A particle in a convex pentagon

The vertices are A(0, 0), B(3, 0), C(4, 2), D(2, 3) and E(1, 3). Bound the lowest eigenvalue λ of the continuum −∇² with hard walls.

Bounds are rounded outwards (lower ones down, upper ones up), and mean energies are rounded up. Gaps and errors come from the printed bounds.

Each side has a linear function d that vanishes on it, and a point's distance from it is d/|∇d|.

side | function | length | value at (2, 3/2) | length/distance
AB | d₁ = y | 3 | 3/2 | 2
BC | d₂ = y + 6 − 2x | √5 | 7/2 | 10/7
CD | d₃ = 8 − x − 2y | √5 | 3 | 5/3
DE | d₄ = 3 − y | 1 | 3/2 | 2/3
EA | d₅ = 3x − y | √10 | 9/2 | 20/9

The area is S = 8.5, the perimeter P = 11.634, and the last column adds up to Q = 7.9841. As 7d₁ + 3d₃ + d₅ = 24, the inradius is R ≤ 24/(7 + 3√5 + √10) ≤ 1.423. With j = 2.4048255… the first zero of J₀, the classical inequalities for convex regions give:

name | inequality | bound
Hersch | λ ≥ (π/2R)² | 1.218
Makai | λ ≥ (πP/4S)² | 1.155
Faber–Krahn | λ ≥ πj²/S | 2.137
Pólya–Szegő | λ ≤ j²Q/2S | 2.717
Pólya | λ ≤ (πP/2S)² | 4.623

Next, |∇ψ|² = (∂yψ)² + (∂xψ)². The longest chords in these directions are 3×(0, 1) (between E and (1, 0)) and (10/3)×(1, 0) (between C and (2/3, 2)). On a chord t×v, the squared derivative along v costs at least π²/t², so λ ≥ π²(1/9 + 9/100) ≥ 1.984.

Barta's bound is the infimum of −∇²φ/φ for a positive φ. With φ = d₁^0.8 d₂^0.5 d₃ d₅ that ratio is

0.16/d₁² + 1.25/d₂² − 0.8/(d₁d₂) + 3.2/(d₁d₃) + 1.6/(d₁d₅) + 7/(d₂d₅) + 2/(d₃d₅).

Exact Bernstein coefficients on 7 triangles show it to be at least 1.55. At (2, 1.5), where d = (1.5, 3.5, 3, 1.5, 4.5), it is 1.562. This bound is below Faber–Krahn's.

Crouzeix–Raviart elements prove λ₂ ≥ 5.45, so Temple's bound is mean − variance/(5.45 − mean). The trial states are d₁d₂d₃d₄d₅ times a polynomial. The mean energy and variance below belong to the polynomial that is best for Temple, and Rayleigh's upper bound has its own.

degree | terms | mean | variance | Temple | Rayleigh | gap/Rayleigh | time
0 | 1 | 2.754 | 3.333 | 1.517 | 2.754 | 45% | 7 ms
1 | 3 | 2.441 | 1.05 | 2.092 | 2.409 | 13% | 8 ms
2 | 6 | 2.662 | 1.406 | 2.157 | 2.375 | 9.2% | 10 ms
4 | 15 | 3.063 | 1.957 | 2.243 | 2.349 | 4.5% | 20 ms
6 | 28 | 3.0537 | 1.907 | 2.257 | 2.343 | 3.7% | 30 ms
8 | 45 | 2.983 | 1.765 | 2.267 | 2.3405 | 3.1% | 50 ms

Lehmann–Goerisch with 516 quintic finite-element functions gives 2.338882 ≤ λ ≤ 2.338884. Measured from the latter, Temple's error at degree 8 is about 44 times Rayleigh's. At D, with 153.4°, ψ grows as r^1.17, but these polynomials as r².